Raising a lower bound with T1 and T2 operators, a few at a time: three C–H σ bonds of dimethylsilane with its C3–H9, C3–H10 and C3–H11 bonds stretched to 1.25 Å

Dimethylsilane (C₂H₈Si, SMILES C[SiH2]C, with its heavy atoms numbered from the left), with its C3–H9, C3–H10 and C3–H11 bonds stretched from 1.09 to 1.25 Å. We keep 6 electrons in 6 localized RHF/cc-pVDZ orbitals, and freeze the other 28. Filled in the mean field: 1 = σ(C3–H11), 2 = σ(C3–H9), 3 = σ(C3–H10). Empty: 4 = σ*(C3–H11), 5 = σ*(C3–H9), 6 = σ*(C3–H10).

Let a_p and b_p remove an up and a down electron from orbital p, and E_pq = a_p†a_q + b_p†b_q. Then H = Σ h_pq E_pq + ½ Σ (pq|rs) (E_pq E_rs − δ_qr E_ps) is defined by these rounded integrals, with h_pq = h_qp and (pq|rs) = (qp|rs) = (rs|pq). Any others are set to zero. That can drop small repulsion integrals, apart from their mean field, which we add to h. With that and the rounding, this H is only a model of the active space. Energies are in millihartree.
h11 = −2678, h22 = −2677, h33 = −2677, h44 = −2059, h55 = −2060, h66 = −2060, h12 = −124, h13 = −124, h14 = −357, h15 = −53, h16 = −53, h23 = −124, h24 = −53, h25 = −356, h26 = −53, h34 = −53, h35 = −53, h36 = −356, h45 = 27, h46 = 27, h56 = 27
(11|11) = 628, (11|22) = 372, (11|33) = 372, (11|44) = 591, (11|55) = 386, (11|66) = 386, (22|22) = 627, (22|33) = 372, (22|44) = 386, (22|55) = 591, (22|66) = 386, (33|33) = 627, (33|44) = 386, (33|55) = 386, (33|66) = 591, (44|44) = 605, (44|55) = 404, (44|66) = 404, (55|55) = 606, (55|66) = 404, (66|66) = 606
(12|12) = 15, (13|13) = 15, (14|14) = 154, (15|15) = 18, (16|16) = 18, (23|23) = 15, (24|24) = 18, (25|25) = 154, (26|26) = 18, (34|34) = 18, (35|35) = 18, (36|36) = 154, (45|45) = 20, (46|46) = 20, (56|56) = 20
(11|12) = 19, (11|13) = 19, (11|24) = 27, (11|25) = 89, (11|34) = 27, (11|36) = 89, (11|56) = −19, (22|12) = 19, (22|14) = 89, (22|15) = 26, (22|23) = 19, (22|35) = 27, (22|36) = 89, (22|46) = −19, (33|13) = 19, (33|14) = 89, (33|16) = 26, (33|23) = 19, (33|25) = 89, (33|26) = 27, (33|45) = −19, (44|24) = 20, (44|25) = 100, (44|34) = 20, (44|36) = 100, (44|56) = −15, (55|14) = 100, (55|15) = 20, (55|35) = 20, (55|36) = 100, (55|46) = −15, (66|14) = 100, (66|16) = 20, (66|25) = 100, (66|26) = 20, (66|45) = −15
(14|25) = 42, (14|36) = 42, (15|45) = 17, (16|46) = 17, (24|45) = 17, (25|36) = 42, (26|56) = 17, (34|46) = 17, (35|56) = 17

E₀ is the lowest energy of this finite-basis H for 6 electrons with total spin 0. ⟨H⟩ is linear in the moments γ_pq = ⟨E_pq⟩ and Γ(pq|rs) = ⟨E_pq E_rs⟩ − δ_qr γ_ps, the spin-free one- and two-electron reduced density matrices (RDMs). As H is real, we can take the state to be real, with γ_pq = γ_qp and Γ(pq|rs) = Γ(rs|pq) = Γ(qp|sr). Minimizing ⟨H⟩ over all values of the moments that meet a chosen set of necessary conditions is a semidefinite program, and gives a lower bound (the variational 2-RDM method, or bootstrap).

Our operators are the excitations E_pq, the triplet excitations M_pq = √6 b_p†a_q, the singlet pairs S_pq = b_q a_p + b_p a_q, the triplet pairs T_pq = √6 a_q a_p, the hole pairs S† and T†, and c_p = √2 a_p and c†. The square roots only clear fractions. Averaging a state over all directions of its spin leaves γ and Γ unchanged, so we always do so, for trial states too. Then γ and Γ determine the averages of our operators' products, through ⟨a_p†a_q⟩ = γ_pq/2, ⟨a_p†b_r†b_s a_q⟩ = [2Γ(pq|rs) + Γ(ps|rq)]/6 and ⟨a_p†a_r†a_s a_q⟩ = [Γ(pq|rs) − Γ(ps|rq)]/6, and the same with a and b exchanged.

The N-representability conditions that we impose are:
- Sum rules, two for the number of electrons and one for the total spin: Σ γ_pp = 6, Σ_r Γ(pq|rr) = 5γ_pq and Σ_r Γ(pr|rq) = −γ_pq.
- The square O†O has ⟨O†O⟩ ≥ 0 for every real combination O of the operators in a chosen basis, so that their moment matrix ⟨A†B⟩ is positive semidefinite. It has a block for each type of operator, and the constant 1 counts as type E. Complete blocks give the P (S, T), Q (S†, T†) and G (E, M) conditions.

For a cubic operator O, the three-body terms cancel in the anticommutator {O†, O} = O†O + OO†, which we take as its square. So ⟨{O†, O}⟩ ≥ 0 is one more condition on the same moments (Erdahl). Cubic operators in the basis get blocks of their own, with entries ⟨{A†, B}⟩. The blocks Ec and Ma hold the products E_pq c_r (spin 1/2) and M_pq a_r (spin 3/2), and if complete they give the T2 condition. Sc and Ta hold S_pq c_r (spin 1/2) and T_pq a_r (spin 3/2), and give T1. Not all are independent, as S_pq c_r + S_qr c_p + S_rp c_q = 0.

This H is small enough to diagonalize, so we do that first. To make a trial state, we take the main kets of the exact lowest state, and optimize and round their amplitudes. This trial state, which we don't normalize, gives an upper bound. In its kets, pq creates the singlet pair a_p†b_q† + a_q†b_p†, and pp creates a_p†b_p†.
ψ = 1000|11 22 33⟩ − 113|11 22 66⟩ − 113|11 33 55⟩ − 113|22 33 44⟩ − 19|11 25 36⟩ − 19|14 22 36⟩ − 19|14 25 33⟩ + 14|11 55 66⟩ + 14|22 44 66⟩ + 14|33 44 55⟩ − 9|12 33 55⟩ − 9|13 22 66⟩ − 8|11 22 44⟩ − 8|11 22 55⟩ − 8|11 23 55⟩ − 8|11 23 66⟩ − 8|11 33 44⟩ − 8|11 33 66⟩ − 8|12 33 44⟩ − 8|13 22 44⟩ − 8|22 33 55⟩ − 8|22 33 66⟩ + 3|14 25 66⟩ + 3|14 36 55⟩ + 3|15 22 33⟩ + 3|16 22 33⟩ + 3|25 36 44⟩ + 2|14 22 33⟩ − 2|44 55 66⟩ + |11 24 36⟩ + |11 25 34⟩ + |12 44 66⟩ + |12 55 66⟩ + |13 44 55⟩ + |13 55 66⟩ + |15 22 36⟩ + |16 25 33⟩ + |22 55 66⟩ + |23 44 55⟩ + |23 44 66⟩ + |33 55 66⟩
Its energy is U ≈ −9870.604, and its correlation energy, counted from its first ket, is 63. The orbitals hold 1.97, 1.97, 1.97, 0.03, 0.03 and 0.03 electrons. By the gap we mean U minus the lower bound, and by a gain or loss a rise or fall of the lower bound. We also use E₀ to judge our progress and decide when to stop.

We start with every linear and quadratic operator in the basis. The bound is then −9873.371.

At each step we look for single operators or small groups that would rule out the current minimizer, and shortlist them, mainly by cheap estimates that use ψ. We try each candidate by solving again, and keep the one that raises the bound most per operator. Those that we show or work through are picked afterwards: the winner, and a sample that favours large gains and violations. Choices are made before rounding, and ties or very near ties are broken arbitrarily. Gains, losses and computed bounds follow from the rounded gaps, so a very small gain or loss shows as zero. Moments, matrix entries, weights and other diagnostics are each rounded from unrounded values, so they can disagree in the last digits, or show as zero when small. Numbers are computed in floating point unless they are called proved. Proved bounds are rounded outwards, and the windows between them come from the printed numbers, as do percentages. By the minimizer we mean the optimal moments, taken near their analytic centre if they aren't unique.

The dual solution is a certificate: it writes ⟨H⟩ as the bound plus nonnegative terms, such as weighted squares. A term's slack is its value in ψ, so the slacks add up to the gap and show where the bound, or ψ, falls short. In a tight certificate, an operator's square can therefore have a large weight only if the operator nearly annihilates ψ. A certificate's split into squares isn't unique, so squares that we quote in different places can come from different splits. If a square averages to −v at the minimizer, forcing it up to zero should raise the bound by about kv²/2, where k is its stiffness. A new operator often gains more than that, since it allows other squares too. One extra solve gives the stiffness of every square: 1/k = gᵀ(∇²Φ)⁻¹g, where g is the gradient of that average with respect to the independent moments, and Φ = −μ Σ log det is the interior-point solver's barrier, summed over the blocks and scalar inequalities, at the central path's point with μ = gap/200.

Step 1. The gap is 2.767. We try 14 candidates, and show 7.
Terms with most slack, taking at most one from each block: the square of S44 + S55 + S66 + 0.26 S25 + … with weight 25 has 0.33; the square of E22 − E33 + 0.97 E55 − 0.97 E66 + … with weight 86 has 0.29.
The off-diagonal moments that lower the minimizer's energy most, relative to ψ, are Γ(14|25) = −0.084 (−0.076 in ψ; coefficient 84 in ⟨H⟩, counting every term with this moment), Γ(14|36) = −0.084 (−0.076 in ψ; coefficient 84 in ⟨H⟩) and Γ(25|36) = −0.084 (−0.076 in ψ; coefficient 84 in ⟨H⟩).
add | lowest eigenvector of the enlarged matrix | eigenvalue −v | eigenvector's square in ψ | k | kv²/2 | gain
M11a5, M12a4, M21a4 | 0.8 M21a4 + 0.5 M11a5 + 0.3 M12a4 | −0.010 | 0.0047 | 3200 | 0.16 | 0.142
S11c4, S22c4, S33c4 | S11c4 − 0.2 S22c4 − 0.2 S33c4 | −0.016 | 0.0066 | 3600 | 0.46 | 0.535
S11c4, S33c4 | S11c4 − 0.2 S33c4 | −0.0093 | 0.0069 | 4000 | 0.17 | 0.202
S11c4, S33c4, S36c1 | 0.8 S11c4 + 0.5 S36c1 − 0.3 S33c4 | −0.013 | 0.0062 | 2700 | 0.23 | 0.252
S11c5, S14c2, S22c5 | 0.8 S22c5 + 0.5 S14c2 − 0.3 S11c5 | −0.013 | 0.0062 | 2600 | 0.22 | 0.253
S11c5, S22c5, S33c5 | S22c5 − 0.2 S11c5 − 0.2 S33c5 | −0.016 | 0.0066 | 3600 | 0.46 | 0.527
S44c2, S55c2, S66c2 | S55c2 − 0.2 S44c2 − 0.2 S66c2 | −0.016 | 0.0082 | 3500 | 0.45 | 0.468
We keep S11c4, S22c4 and S33c4. Since S22c4 takes an electron from the nearly empty σ*(C3–H11), and its adjoint puts an electron into the nearly full σ(C3–H9), both nearly annihilate ψ, and its square averages to only 0.21 there. The new certificate has S22c4 in the square of S11c4 − 0.13 S22c4 − 0.13 S33c4, with weight 63, and its cross terms with S22c4 supply 7.9 of the coefficient 15 of Γ(23|23) in ⟨H⟩.

Step 2. The gap is 2.232. We try 48 candidates, and show 7.
Slack in each block or other part of the certificate, leaving out any that rounds to zero: E 0.95, M 0.53, S 0.30, S† 0.31, T† 0.03, Sc 0.11.
Gains from some candidates: M52a6 and M62a5 → 0.119; S15c2 → 0.015; S25c1 → 0.018; S36c1 → 0.018; S44c1 and S55c1 → 0.058; S45c1 → 0.001; S46c3 → 0.006.
A larger group can help where its members can't. So when progress is slow, we may also add many of a block's operators at once, and repeatedly drop those that the certificate needs least. Of the groups along the way that are small enough for one step (never over 14) and keep over 15% of the gain that the pruning starts with, we take the one that gains most per operator. Blocks that are hardly violated or lack fewer than four operators are left out. A dash means that the operators added gain too little to be worth pruning, or that pruning left no such group. In blocks Ec, Ma and Sc the pruning starts from only 64 of the missing operators.
block | lowest eigenvalue if complete | missing operators | gain from all | group left by pruning | its gain | per operator
Ec | −0.025 | 216 | 2.122 | E23c6, E53c6, E56c3, E65c3 | 0.112 | 0.028
Ma | −0.025 | 90 | 1.509 | M12a4, M21a4, M23a6, M32a6 | 0.271 | 0.068
Sc | −0.026 | 87 | 1.711 | S22c5, S33c5 | 0.279 | 0.140
Ta | −0.0074 | 20 | 0.138 | – | – | –
We keep S22c5 and S33c5.

Step 3. The gap is 1.953. We try 31 candidates, and show 10.
Terms with most slack: the square of E36 − 0.8 E33 − 0.78 E66 + 1.36 + … with weight 173 has 0.23; the square of S22c5 − 0.89 S11c4 − 0.19 S33c5 + 0.13 S33c4 + … with weight 32 has 0.18.
Off the diagonal, the energy is lowered most by Γ(14|25) = −0.085 (−0.076 in ψ; coefficient 84 in ⟨H⟩), Γ(14|36) = −0.084 (−0.076 in ψ; coefficient 84 in ⟨H⟩) and Γ(25|36) = −0.083 (−0.076 in ψ; coefficient 84 in ⟨H⟩).
The minimizer has Γ(22|66) = 0.049 (0.055 in ψ) and Γ(26|62) = −0.023 (−0.028 in ψ; coefficient 18 in ⟨H⟩). For A = T23a6,
⟨{A†, A}⟩ = 6 − 3γ22 − 3γ33 − 3γ66 + Γ(22|33) + Γ(22|66) − Γ(23|32) − Γ(26|62) + Γ(33|66) − Γ(36|63) = −0.0011
So O = A has ⟨{O†, O}⟩ = −0.0011, against 0.00090 in ψ.
Adding T23a6 would give the enlarged matrix the lowest eigenvalue −0.0011, whose eigenvector's square has stiffness 3000, which suggests a gain of 0.002. It gains 0.002.
Other candidates:
add | eigenvector | −v | in ψ | k | kv²/2 | gain
M53a6, M62a6, M63a5 | 0.8 M53a6 + 0.5 M62a6 + 0.3 M63a5 | −0.0079 | 0.0028 | 1500 | 0.047 | 0.039
S11c5 | S22c5 − 0.2 S33c5 − 0.1 S11c5 − 0.1 S11c4 + … | −0.0034 | 0.0031 | 16000 | 0.092 | 0.120
S13c6 | 0.8 S13c6 − 0.5 S11c4 + 0.1 S33c4 − 0.1 S22c5 + … | −0.0031 | 0.0024 | 2300 | 0.011 | 0.009
S14c2 | 0.9 S22c5 − 0.2 S14c2 + 0.2 S11c4 − 0.2 S33c5 + … | −0.00081 | 0.0029 | 5100 | 0.002 | 0.004
S36c1 | 0.7 S11c4 + 0.7 S36c1 − 0.3 S33c4 − 0.08 S22c5 + … | −0.0049 | 0.0034 | 1100 | 0.013 | 0.013
S36c2 | 0.7 S22c5 + 0.7 S36c2 − 0.3 S33c5 − 0.03 S11c4 + … | −0.0064 | 0.0042 | 1200 | 0.025 | 0.015
S46c3 | 0.6 S11c4 + 0.6 S46c3 + 0.5 S22c5 − 0.1 S33c5 + … | −0.00076 | 0.0030 | 5100 | 0.001 | 0.005
S56c3 | 0.8 S22c5 + 0.4 S56c3 + 0.4 S11c4 − 0.2 S33c5 + … | −0.00052 | 0.0034 | 11000 | 0.001 | 0.005
T14a5 | T14a5 | −0.0011 | 0.00090 | 3000 | 0.002 | 0.002
We keep S11c5, which takes three electrons from σ(C3–H11) and σ*(C3–H9). Since S11c5 takes an electron from the nearly empty σ*(C3–H9), and its adjoint puts an electron into the nearly full σ(C3–H11), both nearly annihilate ψ, and its square averages to only 0.21 there. The new certificate has S11c5 in the square of S22c5 − 0.33 S11c4 − 0.15 S33c5 − 0.09 S11c5 + …, with weight 50, and its cross terms with S11c5 supply 5.8 of the coefficient 15 of Γ(13|13) in ⟨H⟩.

Step 4. The gap is 1.833. We try 35 candidates, and show 13.
(a) The minimizer has Γ(13|13) = 0.008 (0.004 in ψ; coefficient 15 in ⟨H⟩) and γ66 = 0.0301 (0.0290 in ψ). For A = S33c6, B = S14c3, C = S11c6 and D = S22c6,
⟨{A†, A}⟩ = 8 − 8γ33 − 4γ66 + 4Γ(33|33) + 4Γ(33|66) = 0.0008
⟨{A†, B}⟩ = −2Γ(13|46) − 2Γ(16|43) = 0.001, ⟨{B†, B}⟩ = 4 − 2γ11 − 2γ33 − 2γ44 + Γ(11|33) + 2Γ(11|44) + 2Γ(14|41) + Γ(33|44) = 0.012
⟨{A†, C}⟩ = 4Γ(13|13) = 0.032, ⟨{B†, C}⟩ = 2Γ(14|63) = 0.044, ⟨{C†, C}⟩ = 8 − 8γ11 − 4γ66 + 4Γ(11|11) + 4Γ(11|66) = 0.19
⟨{A†, D}⟩ = 4Γ(23|23) = 0.032, ⟨{B†, D}⟩ = 0, ⟨{C†, D}⟩ = 4Γ(12|12) = 0.02, ⟨{D†, D}⟩ = 8 − 8γ22 − 4γ66 + 4Γ(22|22) + 4Γ(22|66) = 0.19
So O = A + 0.4B − 0.2C − 0.1D has ⟨{O†, O}⟩ = −0.012, against 0.0018 in ψ.
Adding S11c6, S14c3, S22c6 and S33c6 would give eigenvalue −0.011 and stiffness 1600, so we expect 0.10. They gain 0.230.
(b) The minimizer has Γ(46|65) = 0.005 (0.000 in ψ; coefficient 0 in ⟨H⟩) and Γ(56|65) = −0.007 (−0.001 in ψ; coefficient 20 in ⟨H⟩). For A = E56c3, B = E46c3 and C = E65c3,
⟨{A†, A}⟩ = 2γ55 − Γ(33|55) + Γ(33|66) + 2Γ(56|65) = 0.000
⟨{A†, B}⟩ = 2γ45 − Γ(33|45) + 2Γ(46|65) = 0.007, ⟨{B†, B}⟩ = 2γ44 − Γ(33|44) + Γ(33|66) + 2Γ(46|64) = 0.001
⟨{A†, C}⟩ = 2Γ(56|56) = 0.017, ⟨{B†, C}⟩ = 2Γ(46|56) = −0.001, ⟨{C†, C}⟩ = 2γ66 + Γ(33|55) − Γ(33|66) + 2Γ(56|65) = 0.09
So O = A − 0.8B − 0.2C has ⟨{O†, O}⟩ = −0.014, against 0.0085 in ψ.
Adding E46c3, E56c3 and E65c3 would give eigenvalue −0.0081 and stiffness 1100, so we expect 0.036. They gain 0.023, though none of them helps alone.
Gains from other candidates: M53a6, M62a6 and M63a5 → 0.031; S11c6 and S33c6 → 0.088; S13c6 → 0.008; S22c6 and S33c6 → 0.085; S25c1 → 0.001; S26c3 → 0.018; S36c1 → 0.011; S36c1, S46c3 and S56c3 → 0.052; S36c2 → 0.011; S55c2 → 0.014; S56c3 → 0.005.
We keep S11c6, S14c3, S22c6 and S33c6.

Step 5. The gap is 1.603. We try 52 candidates, and show 7.
Gains from some candidates: S14c2 → 0.013; S14c5, S36c5, S44c2, S55c2 and S66c2 → 0.144; S24c1 → 0.012; S24c3 → 0.003; S25c1, S46c1 and S56c2 → 0.022; S66c3 → 0.018; T12a4, T12a6, T13a6, T23a4 and T23a6 → 0.012.
We again add many operators at once and prune them. In blocks Ec, Ma and Sc the pruning starts from only 64 of the missing operators.
block | lowest eigenvalue if complete | missing operators | gain from all | group left by pruning | its gain | per operator
Ec | −0.019 | 216 | 1.493 | – | – | –
Ma | −0.022 | 90 | 0.941 | M12a5, M13a6, M21a5, M23a5, M31a4, M32a5, M41a4, M44a6, M52a5, M54a5, M55a6, M63a6, M64a6 | 0.133 | 0.010
Sc | −0.025 | 80 | 1.082 | S12c5, S13c6, S15c2, S16c3, S23c5, S35c2, S44c1, S46c1, S46c3, S55c1, S55c2, S55c3, S56c2, S66c3 | 0.369 | 0.026
Ta | −0.0068 | 20 | 0.059 | – | – | –
We keep S14c5, S36c5, S44c2, S55c2 and S66c2.

Step 6. The gap is 1.459. We try 48 candidates, and show 11.
Terms with most slack: the square of E25 + 0.96 E36 + 0.82 E14 − 0.25 + … with weight 164 has 0.20; the square of M36 + 0.99 M14 + 0.94 M25 + 0.65 M33 + … with weight 14 has 0.11.
(a) The minimizer has Γ(22|35) = −0.008 (0.000 in ψ; coefficient 54 in ⟨H⟩). For A = M52a5, B = M12a5 and C = M32a5,
⟨{A†, A}⟩ = 3γ55 − Γ(22|55) − 2Γ(25|52) − 3Γ(55|55) = 0.0014
⟨{A†, B}⟩ = 3γ15 − Γ(12|25) − 2Γ(15|22) − 3Γ(15|55) = 0.0032, ⟨{B†, B}⟩ = 3γ11 − 2Γ(11|22) − 2Γ(11|55) − Γ(12|21) − Γ(15|51) + Γ(22|55) − Γ(25|52) = 0.005
⟨{A†, C}⟩ = 3γ35 − 2Γ(22|35) − Γ(23|52) − 3Γ(35|55) = 0.0031, ⟨{B†, C}⟩ = 3γ13 − Γ(12|23) − 2Γ(13|22) − 2Γ(13|55) − Γ(15|53) = −0.0007, ⟨{C†, C}⟩ = 3γ33 − 2Γ(22|33) + Γ(22|55) − Γ(23|32) − Γ(25|52) − 2Γ(33|55) − Γ(35|53) = 0.005
So O = A − 0.5B − 0.5C has ⟨{O†, O}⟩ = −0.0028, against 0.00067 in ψ.
Adding M12a5, M32a5 and M52a5 would give eigenvalue −0.0021 and stiffness 8500, so we expect 0.019. They gain 0.022, though none of them helps alone.
(b) The minimizer has Γ(22|35) = −0.008 (0.000 in ψ; coefficient 54 in ⟨H⟩) and γ55 = 0.0303 (0.0290 in ψ). For A = S35c2, B = S55c2, C = S22c6 and D = S66c2,
⟨{A†, A}⟩ = 4 − 2γ22 − 2γ33 − 2γ55 + Γ(22|33) + Γ(22|55) + 2Γ(33|55) + 2Γ(35|53) = 0.0037
⟨{A†, B}⟩ = −4γ35 + 2Γ(22|35) + 4Γ(35|55) = −0.0034, ⟨{B†, B}⟩ = 8 − 4γ22 − 8γ55 + 4Γ(22|55) + 4Γ(55|55) = 0.0049
⟨{A†, C}⟩ = −2Γ(23|65) − 2Γ(25|63) = −0.023, ⟨{B†, C}⟩ = −4Γ(25|65) = 0.000, ⟨{C†, C}⟩ = 8 − 8γ22 − 4γ66 + 4Γ(22|22) + 4Γ(22|66) = 0.19
⟨{A†, D}⟩ = 4Γ(36|56) = 0.001, ⟨{B†, D}⟩ = 4Γ(56|56) = 0.022, ⟨{C†, D}⟩ = 4γ26 − 4Γ(22|26) − 4Γ(26|66) = 0.00, ⟨{D†, D}⟩ = 8 − 4γ22 − 8γ66 + 4Γ(22|66) + 4Γ(66|66) = 0.19
So O = A + 0.8B + 0.1C − 0.1D has ⟨{O†, O}⟩ = −0.0031, against 0.0040 in ψ.
Adding S35c2 would give eigenvalue −0.0034 and stiffness 3100, so we expect 0.018. It gains 0.027.
Gains from other candidates: S15c2 → 0.020; S16c3 and S46c3 → 0.020; S16c5 → 0.012; S24c1 → 0.017; S25c1 → 0.003; S33c2 → 0.005; S36c1 → 0.012; S66c3 → 0.027; T12a6, T23a4 and T23a6 → 0.003.
We keep S35c2, which takes three electrons from σ(C3–H9), σ(C3–H10) and σ*(C3–H9).

Step 7. The gap is 1.432. We try 48 candidates, and show 8.
Slack by part: E 0.66, M 0.32, S 0.09, S† 0.09, T† 0.03, Sc 0.24.
Off the diagonal, the energy is lowered most by Γ(14|36) = −0.085 (−0.076 in ψ; coefficient 84 in ⟨H⟩), γ25 = 0.0007 (−0.0001 in ψ; coefficient −712 in ⟨H⟩) and Γ(14|25) = −0.082 (−0.076 in ψ; coefficient 84 in ⟨H⟩).
The minimizer has γ66 = 0.0306 (0.0290 in ψ) and Γ(13|13) = 0.0059 (0.0036 in ψ; coefficient 15 in ⟨H⟩). For A = S33c6, B = S14c3, C = S66c3 and D = S11c6,
⟨{A†, A}⟩ = 8 − 8γ33 − 4γ66 + 4Γ(33|33) + 4Γ(33|66) = 0.0048
⟨{A†, B}⟩ = −2Γ(13|46) − 2Γ(16|43) = 0.00388, ⟨{B†, B}⟩ = 4 − 2γ11 − 2γ33 − 2γ44 + Γ(11|33) + 2Γ(11|44) + 2Γ(14|41) + Γ(33|44) = 0.0127
⟨{A†, C}⟩ = 4γ36 − 4Γ(33|36) − 4Γ(36|66) = −0.00175, ⟨{B†, C}⟩ = 4Γ(16|46) = −0.00196, ⟨{C†, C}⟩ = 8 − 4γ33 − 8γ66 + 4Γ(33|66) + 4Γ(66|66) = 0.0031
⟨{A†, D}⟩ = 4Γ(13|13) = 0.0234, ⟨{B†, D}⟩ = 2Γ(14|63) = 0.0444, ⟨{C†, D}⟩ = −4Γ(13|16) = 0.0002, ⟨{D†, D}⟩ = 8 − 8γ11 − 4γ66 + 4Γ(11|11) + 4Γ(11|66) = 0.202
So O = A + 0.9B + 0.9C − 0.3D has ⟨{O†, O}⟩ = −0.0017, against 0.0076 in ψ.
Adding S66c3 would give eigenvalue −0.0014 and stiffness 12000, so we expect 0.012. It gains 0.028.
Other candidates:
add | eigenvector | −v | in ψ | k | kv²/2 | gain
M13a6, M23a6, M63a6 | 0.7 M63a6 − 0.5 M13a6 − 0.5 M23a6 | −0.0016 | 0.00070 | 7100 | 0.009 | 0.010
S14c2 | 0.6 S14c2 + 0.5 S35c2 + 0.4 S55c2 − 0.3 S14c3 + … | −0.0031 | 0.0030 | 1600 | 0.008 | 0.014
S14c2, S46c1 | 0.6 S14c2 + 0.4 S46c1 + 0.4 S35c2 − 0.4 S14c3 + … | −0.0049 | 0.0033 | 1600 | 0.019 | 0.028
S15c2 | 0.7 S55c2 + 0.7 S15c2 − 0.1 S14c5 + 0.1 S33c6 + … | −0.0028 | 0.0022 | 3100 | 0.012 | 0.024
S15c2, S45c2, S56c2 | 0.6 S15c2 − 0.5 S56c2 + 0.4 S45c2 + 0.3 S55c2 + … | −0.0061 | 0.0026 | 1600 | 0.030 | 0.063
S34c5 | 0.7 S36c5 + 0.6 S14c5 − 0.2 S35c2 + 0.1 S34c5 + … | −0.00075 | 0.0029 | 30000 | 0.008 | 0.013
S56c2 | 0.6 S56c2 + 0.5 S35c2 + 0.4 S33c6 + 0.4 S55c2 + … | −0.0017 | 0.0022 | 7000 | 0.010 | 0.013
We keep S66c3, which takes three electrons from σ(C3–H10) and σ*(C3–H10).

Step 8. The gap is 1.404. We try 49 candidates, and show 8.
(a) The minimizer has γ44 = 0.0304 (0.0289 in ψ) and γ66 = 0.0305 (0.0290 in ψ). For A = T34a6, B = T14a6 and C = T24a6,
⟨{A†, A}⟩ = 6 − 3γ33 − 3γ44 − 3γ66 + Γ(33|44) + Γ(33|66) − Γ(34|43) − Γ(36|63) + Γ(44|66) − Γ(46|64) = 0.0002
⟨{A†, B}⟩ = −3γ13 + Γ(13|44) + Γ(13|66) − Γ(14|43) − Γ(16|63) = −0.0015, ⟨{B†, B}⟩ = 6 − 3γ11 − 3γ44 − 3γ66 + Γ(11|44) + Γ(11|66) − Γ(14|41) − Γ(16|61) + Γ(44|66) − Γ(46|64) = 0.0010
⟨{A†, C}⟩ = −3γ23 + Γ(23|44) + Γ(23|66) − Γ(24|43) − Γ(26|63) = −0.008, ⟨{B†, C}⟩ = −3γ12 + Γ(12|44) + Γ(12|66) − Γ(14|42) − Γ(16|62) = −0.008, ⟨{C†, C}⟩ = 6 − 3γ22 − 3γ44 − 3γ66 + Γ(22|44) + Γ(22|66) − Γ(24|42) − Γ(26|62) + Γ(44|66) − Γ(46|64) = 0.07
So O = A + 0.8B + 0.2C has ⟨{O†, O}⟩ = −0.0045, against 0.0011 in ψ.
Adding T14a6, T24a6 and T34a6 would give eigenvalue −0.0026 and stiffness 2200, so we expect 0.007. They gain 0.006, though none of them helps alone.
(b) The minimizer has γ55 = 0.0303 (0.0290 in ψ) and Γ(11|55) = 0.051 (0.055 in ψ). For A = S15c2, B = S55c2, C = S22c4 and D = S66c2,
⟨{A†, A}⟩ = 4 − 2γ11 − 2γ22 − 2γ55 + Γ(11|22) + 2Γ(11|55) + 2Γ(15|51) + Γ(22|55) = 0.0035
⟨{A†, B}⟩ = −4γ15 + 2Γ(15|22) + 4Γ(15|55) = −0.0037, ⟨{B†, B}⟩ = 8 − 4γ22 − 8γ55 + 4Γ(22|55) + 4Γ(55|55) = 0.0047
⟨{A†, C}⟩ = −2Γ(12|54) − 2Γ(14|52) = −0.022, ⟨{B†, C}⟩ = −4Γ(25|45) = 0.000, ⟨{C†, C}⟩ = 8 − 8γ22 − 4γ44 + 4Γ(22|22) + 4Γ(22|44) = 0.19
⟨{A†, D}⟩ = 4Γ(16|56) = −0.001, ⟨{B†, D}⟩ = 4Γ(56|56) = 0.022, ⟨{C†, D}⟩ = −4Γ(26|46) = 0.00, ⟨{D†, D}⟩ = 8 − 4γ22 − 8γ66 + 4Γ(22|66) + 4Γ(66|66) = 0.19
So O = A + 0.8B + 0.1C − 0.1D has ⟨{O†, O}⟩ = −0.0033, against 0.0038 in ψ.
Adding S15c2 would give eigenvalue −0.0031 and stiffness 3100, so we expect 0.015. It gains 0.028.
Gains from other candidates: M23a6, M43a6 and M63a6 → 0.006; S12c5 → 0.022; S14c2 → 0.018; S22c3 → 0.022; S44c3 → 0.027; S55c3 → 0.014.
We keep S15c2, which takes three electrons from σ(C3–H11), σ(C3–H9) and σ*(C3–H9).

Step 9. The gap is 1.376. We try 48 candidates, and show 8.
add | eigenvector | −v | in ψ | k | kv²/2 | gain
S22c3 | 0.8 S55c2 + 0.4 S66c3 + 0.3 S33c6 + 0.011 S22c3 + … | −0.00070 | 0.0015 | 72000 | 0.018 | 0.026
S23c6 | 0.7 S23c6 + 0.5 S36c5 − 0.3 S55c2 + 0.3 S14c5 + … | −0.0022 | 0.0029 | 4600 | 0.011 | 0.018
S24c1 | 0.6 S24c1 + 0.4 S14c3 − 0.4 S14c5 − 0.3 S35c2 + … | −0.0021 | 0.0024 | 3700 | 0.008 | 0.023
S24c1, S45c2, S46c1, S56c2 | 0.4 S24c1 − 0.4 S56c2 − 0.4 S46c1 − 0.3 S35c2 + … | −0.0061 | 0.0023 | 2400 | 0.045 | 0.120
S25c3, S45c2, S56c2 | 0.6 S56c2 − 0.5 S45c2 − 0.5 S15c2 + 0.3 S35c2 + … | −0.0055 | 0.0029 | 1400 | 0.021 | 0.056
S45c2, S56c2 | 0.6 S56c2 − 0.5 S45c2 − 0.5 S15c2 + 0.4 S35c2 + … | −0.0050 | 0.0025 | 1600 | 0.020 | 0.044
S56c2 | 0.6 S56c2 + 0.4 S35c2 − 0.4 S15c2 + 0.3 S33c6 + … | −0.0026 | 0.0020 | 2400 | 0.008 | 0.015
T14a6, T24a6, T34a5, T34a6 | 0.7 T34a6 + 0.7 T14a6 + 0.2 T24a6 + 0.1 T34a5 | −0.0027 | 0.0012 | 2000 | 0.007 | 0.007
We keep S24c1, S45c2, S46c1 and S56c2.

Step 10. The gap is 1.256. We try 49 candidates, and show 9.
(a) The minimizer has Γ(26|33) = −0.004 (0.000 in ψ; coefficient 54 in ⟨H⟩) and γ66 = 0.0303 (0.0290 in ψ). For A = S26c3, B = S66c3, C = S36c5 and D = S33c5,
⟨{A†, A}⟩ = 4 − 2γ22 − 2γ33 − 2γ66 + Γ(22|33) + 2Γ(22|66) + 2Γ(26|62) + Γ(33|66) = 0.00422
⟨{A†, B}⟩ = −4γ26 + 2Γ(26|33) + 4Γ(26|66) = −0.00280, ⟨{B†, B}⟩ = 8 − 4γ33 − 8γ66 + 4Γ(33|66) + 4Γ(66|66) = 0.0036
⟨{A†, C}⟩ = γ25 + Γ(23|35) − Γ(25|66) − Γ(26|65) = 0.0029, ⟨{B†, C}⟩ = 2γ56 + 2Γ(35|63) − 2Γ(56|66) = 0.0003, ⟨{C†, C}⟩ = 4 − 2γ33 − 2γ55 − 2γ66 + Γ(33|55) + 2Γ(33|66) + 2Γ(36|63) + Γ(55|66) = 0.012
⟨{A†, D}⟩ = −2Γ(23|65) − 2Γ(25|63) = −0.0199, ⟨{B†, D}⟩ = −4Γ(36|56) = −0.0008, ⟨{C†, D}⟩ = −4γ36 + 4Γ(33|36) + 2Γ(36|55) = 0.000, ⟨{D†, D}⟩ = 8 − 8γ33 − 4γ55 + 4Γ(33|33) + 4Γ(33|55) = 0.196
So O = A + 0.7B − 0.2C + 0.1D has ⟨{O†, O}⟩ = −0.00083, against 0.0043 in ψ.
Adding S26c3 would give eigenvalue −0.0025 and stiffness 6100, so we expect 0.019. It gains 0.035.
(b) The minimizer has Γ(16|64) = −0.0020 (0.0000 in ψ; coefficient 34 in ⟨H⟩) and Γ(44|66) = 0.006 (0.002 in ψ). For A = M41a4, B = M64a6 and C = M31a6,
⟨{A†, A}⟩ = 3γ44 − Γ(11|44) − 2Γ(14|41) − 3Γ(44|44) = 0.0018
⟨{A†, B}⟩ = Γ(14|66) + 2Γ(16|64) = −0.0043, ⟨{B†, B}⟩ = 3γ66 − Γ(44|66) − 2Γ(46|64) − 3Γ(66|66) = 0.0088
⟨{A†, C}⟩ = −2Γ(34|46) − Γ(36|44) = 0.003, ⟨{B†, C}⟩ = −Γ(13|64) − 2Γ(14|63) = −0.033, ⟨{C†, C}⟩ = 3γ33 − 2Γ(11|33) + Γ(11|66) − Γ(13|31) − Γ(16|61) − 2Γ(33|66) − Γ(36|63) = 0.15
So O = A + B + 0.2C has ⟨{O†, O}⟩ = −0.0040, against 0.0030 in ψ.
Adding M31a6, M41a4 and M64a6 would give eigenvalue −0.0019 and stiffness 6700, so we expect 0.012. They gain 0.012, though none of them helps alone.
Gains from other candidates: S16c3, S26c3 and S46c3 → 0.098; S23c6, S36c4 and S66c1 → 0.043; S25c3 → 0.019; S33c2 → 0.014; S44c1 → 0.024; S44c3 → 0.029; T14a6, T24a6 and T34a6 → 0.006.
We keep S26c3, which takes three electrons from σ(C3–H9), σ(C3–H10) and σ*(C3–H10).

Step 11. The gap is 1.221. We try 49 candidates, and show 9.
(a) The minimizer has γ66 = 0.0302 (0.0290 in ψ) and Γ(16|64) = −0.0021 (0.0000 in ψ; coefficient 34 in ⟨H⟩). For A = S16c3, B = S46c3, C = S66c3 and D = S33c4,
⟨{A†, A}⟩ = 4 − 2γ11 − 2γ33 − 2γ66 + Γ(11|33) + 2Γ(11|66) + 2Γ(16|61) + Γ(33|66) = 0.0027
⟨{A†, B}⟩ = −2γ14 + Γ(14|33) + 2Γ(14|66) + 2Γ(16|64) = −0.0048, ⟨{B†, B}⟩ = 4 − 2γ33 − 2γ44 − 2γ66 + Γ(33|44) + Γ(33|66) + 2Γ(44|66) + 2Γ(46|64) = 0.006
⟨{A†, C}⟩ = −4γ16 + 2Γ(16|33) + 4Γ(16|66) = −0.0022, ⟨{B†, C}⟩ = −4γ46 + 2Γ(33|46) + 4Γ(46|66) = −0.0009, ⟨{C†, C}⟩ = 8 − 4γ33 − 8γ66 + 4Γ(33|66) + 4Γ(66|66) = 0.004
⟨{A†, D}⟩ = −2Γ(13|64) − 2Γ(14|63) = −0.021, ⟨{B†, D}⟩ = 2γ36 − 2Γ(33|36) − 2Γ(34|46) − 2Γ(36|44) = 0.003, ⟨{C†, D}⟩ = −4Γ(36|46) = 0.000, ⟨{D†, D}⟩ = 8 − 8γ33 − 4γ44 + 4Γ(33|33) + 4Γ(33|44) = 0.20
So O = A + 0.5B + 0.4C + 0.1D has ⟨{O†, O}⟩ = −0.0040, against 0.0032 in ψ.
Adding S16c3 and S46c3 would give eigenvalue −0.0044 and stiffness 3200, so we expect 0.031. They gain 0.063, and separately they gain 0.013 and 0.015.
(b) The minimizer has Γ(16|64) = −0.0021 (0.0000 in ψ; coefficient 34 in ⟨H⟩) and γ66 = 0.0302 (0.0290 in ψ). For A = S16c3, B = S46c3 and C = S66c1,
⟨{A†, A}⟩ = 4 − 2γ11 − 2γ33 − 2γ66 + Γ(11|33) + 2Γ(11|66) + 2Γ(16|61) + Γ(33|66) = 0.0027
⟨{A†, B}⟩ = −2γ14 + Γ(14|33) + 2Γ(14|66) + 2Γ(16|64) = −0.0048, ⟨{B†, B}⟩ = 4 − 2γ33 − 2γ44 − 2γ66 + Γ(33|44) + Γ(33|66) + 2Γ(44|66) + 2Γ(46|64) = 0.0064
⟨{A†, C}⟩ = 2γ36 + 2Γ(13|61) − 2Γ(36|66) = 0.002, ⟨{B†, C}⟩ = 2Γ(13|64) = −0.022, ⟨{C†, C}⟩ = 8 − 4γ11 − 8γ66 + 4Γ(11|66) + 4Γ(66|66) = 0.20
So O = A + 0.9B + 0.1C has ⟨{O†, O}⟩ = −0.0023, against 0.0049 in ψ.
Adding S16c3, S46c3 and S66c1 would give eigenvalue −0.0052 and stiffness 3000, so we expect 0.041. They gain 0.077, and separately they gain 0.013, 0.015 and 0.002.
Gains from other candidates: M31a6, M41a4 and M64a6 → 0.019; S13c4 → 0.019; S16c3, S36c2 and S46c3 → 0.083; S33c2 → 0.016; S34c6 and S36c1 → 0.031; S44c3 → 0.029; S46c3 → 0.015.
We keep S16c3 and S46c3. The new certificate has S16c3 in the square of S16c3 + 0.96 S22c5 + 0.95 S55c2 + 0.32 S66c3 + …, with weight 8.8, and its cross terms with S16c3 supply 11 of the coefficient 52 of Γ(16|33) in ⟨H⟩.

Step 12. The gap is 1.158. We try 48 candidates, and show 5.
Gains from some candidates: M11a4, M51a5 and M52a4 → 0.001; S12c4 and S44c1 → 0.051; S23c5 → 0.023; S44c1 → 0.028; S44c1, S45c1 and S66c1 → 0.061.
We again add many operators at once and prune them. In blocks Ec, Ma and Sc the pruning starts from only 64 of the missing operators.
block | lowest eigenvalue if complete | missing operators | gain from all | group left by pruning | its gain | per operator
Ec | −0.0090 | 216 | 1.048 | – | – | –
Ma | −0.0075 | 90 | 0.538 | M12a4, M13a4, M13a6, M21a4, M21a6, M23a4, M23a6, M31a4, M31a6, M32a6, M41a4, M44a6, M63a6, M64a6 | 0.074 | 0.0053
Sc | −0.0085 | 65 | 0.637 | S11c2, S11c3, S22c1, S22c3, S33c1, S33c2, S44c1, S44c3, S55c1, S55c3, S66c1 | 0.357 | 0.032
Ta | −0.0049 | 20 | 0.068 | – | – | –
We keep S11c2, S11c3, S22c1, S22c3, S33c1, S33c2, S44c1, S44c3, S55c1, S55c3 and S66c1.

Step 13. The gap is 0.801. We try 30 candidates, and show 8.
Slack by part: E 0.42, M 0.09, S 0.05, S† 0.05, Sc 0.19.
Terms with most slack: the square of E25 + 0.99 E14 + 0.94 E36 + 0.19 E52 + … with weight 157 has 0.17; the square of S11c4 + 0.79 S35c2 + 0.7 S56c2 − 0.61 S36c5 + … with weight 11 has 0.05.
Off the diagonal, the energy is lowered most by Γ(14|36) = −0.082 (−0.076 in ψ; coefficient 84 in ⟨H⟩), Γ(14|25) = −0.081 (−0.076 in ψ; coefficient 84 in ⟨H⟩), Γ(25|36) = −0.080 (−0.076 in ψ; coefficient 84 in ⟨H⟩) and Γ(36|36) = −0.2251 (−0.2230 in ψ; coefficient 154 in ⟨H⟩).
add | eigenvector | −v | in ψ | k | kv²/2 | gain
M31a4, M41a4 | 0.9 M41a4 − 0.5 M31a4 | −0.00062 | 0.00044 | 17000 | 0.003 | 0.004
S12c4 | 0.6 S12c4 − 0.4 S45c2 − 0.4 S44c1 − 0.3 S55c2 + … | −0.0013 | 0.0019 | 8400 | 0.007 | 0.014
S12c5 | 0.7 S12c5 − 0.5 S55c2 + 0.3 S14c5 − 0.2 S22c5 + … | −0.0021 | 0.0020 | 4200 | 0.009 | 0.021
S13c2 | 0.8 S55c2 − 0.4 S44c1 − 0.4 S66c3 + 0.021 S13c2 + … | −0.0016 | 0.0014 | 14000 | 0.018 | 0.042
S23c1 | 0.8 S44c1 − 0.4 S66c3 − 0.4 S55c2 + 0.022 S23c1 + … | −0.0018 | 0.0015 | 16000 | 0.026 | 0.050
S23c6 | 0.5 S23c6 − 0.4 S66c3 − 0.3 S56c2 + 0.3 S14c3 + … | −0.0011 | 0.0017 | 16000 | 0.010 | 0.022
S34c1 | 0.7 S34c1 + 0.4 S44c1 + 0.3 S46c1 + 0.3 S11c4 + … | −0.0022 | 0.0016 | 5300 | 0.013 | 0.032
T12a5, T14a5, T25a6 | 0.8 T12a5 − 0.5 T25a6 + 0.3 T14a5 | −0.0014 | 0.00074 | 4600 | 0.005 | 0.004
We keep S23c1, which takes three electrons from σ(C3–H11), σ(C3–H9) and σ(C3–H10).

Step 14. The gap is 0.751. We try 30 candidates, and show 6.
add | eigenvector | −v | in ψ | k | kv²/2 | gain
M31a4, M41a4 | 0.9 M41a4 − 0.5 M31a4 | −0.00081 | 0.00045 | 16000 | 0.005 | 0.008
S12c5 | 0.7 S12c5 − 0.5 S55c2 − 0.3 S22c5 + 0.3 S14c5 + … | −0.0020 | 0.0019 | 4200 | 0.008 | 0.019
S13c4 | 0.6 S13c4 − 0.6 S44c1 + 0.4 S14c3 − 0.4 S11c4 + … | −0.0017 | 0.00062 | 11000 | 0.016 | 0.034
S23c5 | 0.6 S55c2 − 0.5 S23c5 − 0.3 S45c2 + 0.3 S14c3 + … | −0.0012 | 0.0014 | 12000 | 0.009 | 0.016
S34c1 | 0.7 S34c1 + 0.5 S44c1 + 0.3 S11c4 + 0.3 S46c1 + … | −0.0023 | 0.0014 | 5000 | 0.013 | 0.034
S36c1 | 0.5 S66c3 + 0.4 S36c1 − 0.3 S33c6 − 0.3 S46c3 + … | −0.00082 | 0.0017 | 18000 | 0.006 | 0.011
We keep S13c4, which takes three electrons from σ(C3–H11), σ(C3–H10) and σ*(C3–H11).

At step 4 we also tried adding many operators at once and pruning them, but got no better small group. With 38 operators added, the bound is −9871.321 and the gap is 0.717. We stop here to keep the program small.

To judge what completing one block would gain, we can add up kv²/2 over the negative eigenvectors that it would have at the last minimizer:
block | lowest eigenvalue | Σ kv²/2 | gain
Ec | −0.0059 | 0.65 | 0.607
Ma | −0.0050 | 0.24 | 0.210
Sc | −0.0056 | 0.18 | 0.196
Ta | −0.0030 | 0.051 | 0.022
Completing every cubic block would leave a gap of 0.106.

To see which of the first 13 choices still matter, we take each out of the final basis in turn:
operators | gain when added | loss if removed now
S11c4, S22c4, S33c4 | 0.535 | 0.147
S22c5, S33c5 | 0.279 | 0.129
S11c5 | 0.120 | 0.051
S11c6, S14c3, S22c6, S33c6 | 0.230 | 0.192
S14c5, S36c5, S44c2, S55c2, S66c2 | 0.144 | 0.401
S35c2 | 0.027 | 0.068
S66c3 | 0.028 | 0.151
S15c2 | 0.028 | 0.067
S24c1, S45c2, S46c1, S56c2 | 0.120 | 0.172
S26c3 | 0.035 | 0.056
S16c3, S46c3 | 0.063 | 0.069
S11c2, S11c3, S22c1, S22c3, S33c1, S33c2, S44c1, S44c3, S55c1, S55c3, S66c1 | 0.357 | 0.418
S23c1 | 0.050 | 0.052

The sum-of-squares certificate for the conditions that we chose, rounded to rational numbers and verified in exact arithmetic, proves E₀ ≥ −9871.322. These are some of its main squares:
weight | operator | slack
369 | E25 + 0.12 E52 + 0.12 E14 + 0.12 E36 + … | 0.13
360 | E36 + 0.12 E63 + 0.1 E14 − 0.13 + … | 0.12
356 | E14 + 0.11 E41 + 0.07 E24 + 0.26 + … | 0.12
51 | S44c1 − 0.35 S66c3 − 0.24 S55c2 − 0.19 S13c4 + … | 0.02
43 | S55c2 − 0.29 S66c3 + 0.25 S33c6 + 0.22 S11c4 + … | 0.02
38 | S66c3 + 0.52 S11c4 + 0.42 S33c6 + 0.25 S24c1 + … | 0.03
To see why E25 and E52 go together, note that E25|11 33 55⟩ = E52|11 22 33⟩. These kets have amplitudes −113 and 1000 in ψ, so they cancel in E25 + 0.11 E52. Its square averages to 0.0061 in ψ, against 0.031 for E25 alone.
Note that E36|11 22 66⟩ = E63|11 22 33⟩. These kets have amplitudes −113 and 1000 in ψ, so they cancel in E36 + 0.11 E63. Its square averages to 0.0061 in ψ, against 0.031 for E36 alone.
Note that E14|22 33 44⟩ = E41|11 22 33⟩. These kets have amplitudes −113 and 1000 in ψ, so they cancel in E14 + 0.11 E41. Its square averages to 0.0060 in ψ, against 0.031 for E14 alone.

With the trial state, we have proved −9871.322 ≤ E₀ ≤ −9870.603, a window of 0.719, or 1.1% of ψ's correlation energy. Our earlier diagonalization gave E₀ ≈ −9870.652, so the lower bound is off by 0.670 and the upper by 0.049.